Relaxation rate of a kinetically constrained three-state chain

In equilibrium the sites of an infinite chain independently hold 0, 1 or 2, with probabilities 1/3, 1/3 and 1/3. Site i is redrawn at rate 1 in the surroundings 0·0, 0·1, 0·2, 1·0, 1·1, 2·1 (the dot is site i), and is frozen otherwise. Bound the generator's gap Δ.

All bounds are rounded outwards (lower ones down, upper ones up). The percentage width comes from the printed bounds.

Minus the generator is H = Σhᵢ, where hᵢ = g(1 − average over site i), and the rate g depends on the context, which is written with a dot for that site. A site with 1 on its right is always mobile, so that string can spread to free any site, and only constants are invariant.

On 2 free sites (in parentheses) between fixed ones, the slowest blocks of H are
0(00,01,02,10,11,12,20,21,22)2 (and 1 more with this spectrum): [[4,−1,−1,−1,0,0,−1,0,0], [−1,4,−1,0,−1,0,0,−1,0], [−1,−1,4,0,0,−1,0,0,−1], [−1,0,0,2,0,0,−1,0,0], [0,−1,0,0,2,0,0,−1,0], [0,0,−1,0,0,2,0,0,−1], [−1,0,0,−1,0,0,2,0,0], [0,−1,0,0,−1,0,0,2,0], [0,0,−1,0,0,−1,0,0,2]]/3, characteristic polynomial x(x − 1)⁴(3x² − 6x + 1)², eigenvalues 0, (3 − √6)/3 (×2), 1 (×4), (3 + √6)/3 (×2)
1(00,01,02,10,11,20,21)2 (and 1 more with this spectrum): [[4,−1,−1,−1,0,−1,0], [−1,4,−1,0,−1,0,−1], [−1,−1,2,0,0,0,0], [−1,0,0,2,0,−1,0], [0,−1,0,0,2,0,−1], [−1,0,0,−1,0,2,0], [0,−1,0,0,−1,0,2]]/3, characteristic polynomial x(x − 1)²(3x² − 6x + 1)(9x² − 18x + 7), eigenvalues 0, (3 − √6)/3, (3 − √2)/3, 1 (×2), (3 + √2)/3, …
2(00,01,02,11,21)2: [[2,−1,−1,0,0], [−1,4,−1,−1,−1], [−1,−1,2,0,0], [0,−1,0,2,−1], [0,−1,0,−1,2]]/3, eigenvalues 0, 1/3, 1 (×2), 5/3

Upper bounds. A test function Σₓe^(ikx)uₓ gives Δ ≤ f/S, its Dirichlet form over its variance, per site. Below, [w] is 1 where the string w occurs and 0 elsewhere. For u = [222] at k = 0, f sums probability × rate × |change|² over one direction of each move that contributes: 0(2→0)22 1/81 × 1/3 × 1; 0(2→1)22 1/81 × 1/3 × 1; 22(2→0)1 1/81 × 1/3 × 1; 22(2→1)1 1/81 × 1/3 × 1. S is the Fourier sum of the covariances at all distances. The best few distinct bounds from each length of string, with k the best multiple of π/2 or π/3 for each u:
u | mean | covariance at distance 0, 1, … | k | S | f | Δ ≤
[0] | 1/3 | 2/9 | 0 | 2/9 | 4/27 | 2/3
[12] | 1/9 | 8/81, −1/81 | π | 10/81 | 2/27 | 3/5
[22] | 1/9 | 8/81, 2/81 | 0 | 4/27 | 4/81 | 1/3
[122] | 1/27 | 26/729, −1/729, −1/729 | π/2 | 28/729 | 4/243 | 3/7
[222] | 1/27 | 26/729, 8/729, 2/729 | 0 | 46/729 | 4/243 | 6/23
Optimizing u on 1, 2, 3, 4, 5 sites (2, 6, 18, 54, 162 parameters, 0.1 s) gives Δ ≤ 2/3, 0.275, 0.137, 0.0928, 0.0738 at k = 0.

Lower bounds. Let εₘ be the least nonzero level of m consecutive terms with the worst fixed boundary. Terms more than 1 apart commute, so their products are ≥ 0, and ‖h‖ ≤ 1. Squaring the block and adding its translates, as Knabe did, then gives Δ ≥ (mεₘ − 1)/(m − 1), which no length below makes positive. More flexibly, a semidefinite program makes Σᵢⱼhᵢhⱼ/(m − |i − j|) − γΣhᵢ/m + Y⊗1 − 1⊗Y ≥ 0 on the block, where Y acts on the excited states of m − 1 terms, within each class of strings that they connect. Over all translates Y cancels and only distant products are missing, so H² ≥ γH and Δ ≥ γ.
m | largest matrix | εₘ ≥ | that boundary | unknowns in Y | γ | seconds
2 | 9 | 0.1835 | 0…2 | 18 | fails (≈ −0.45) | 0.04
3 | 27 | 0.0476 | 2…2 | 260 | fails (≈ −0.048) | 0.1
4 | 81 | 0.0463 | 2…2 | 2859 | 0.0171 | 6
5 | 243 | 0.0391 | 0…2 | – | not run | 0.3

What mattered at m = 4. Each version of that inequality is limited by a worst block state (uncertified), whose products at distance 0, 1, … add up to about the best γ, in units of its energy. With Y = 0 it has 11, 39, 39, 11% of its energy on successive terms, whereas Y forces equal shares.
version | % of its energy in the leading contexts | products by distance | γ
Y = 0 | 0·2: 44, 2·1: 44, 0·1: 4, 0·0: 4, the rest: 4 | 1.000, −1.300, 0.051, 0.002 | none
no products beyond distance 1 | 0·2: 37, 2·1: 37, 0·0: 9, 1·1: 9, the rest: 8 | 1.000, −1.199 | none
full | 0·2: 42, 2·1: 42, 1·0: 5, 0·0: 5, the rest: 6 | 1.0000, −1.1180, 0.1277, 0.0075 | 0.0171

So 0.0171 ≤ Δ ≤ 0.0738, a width of 77% of the upper bound.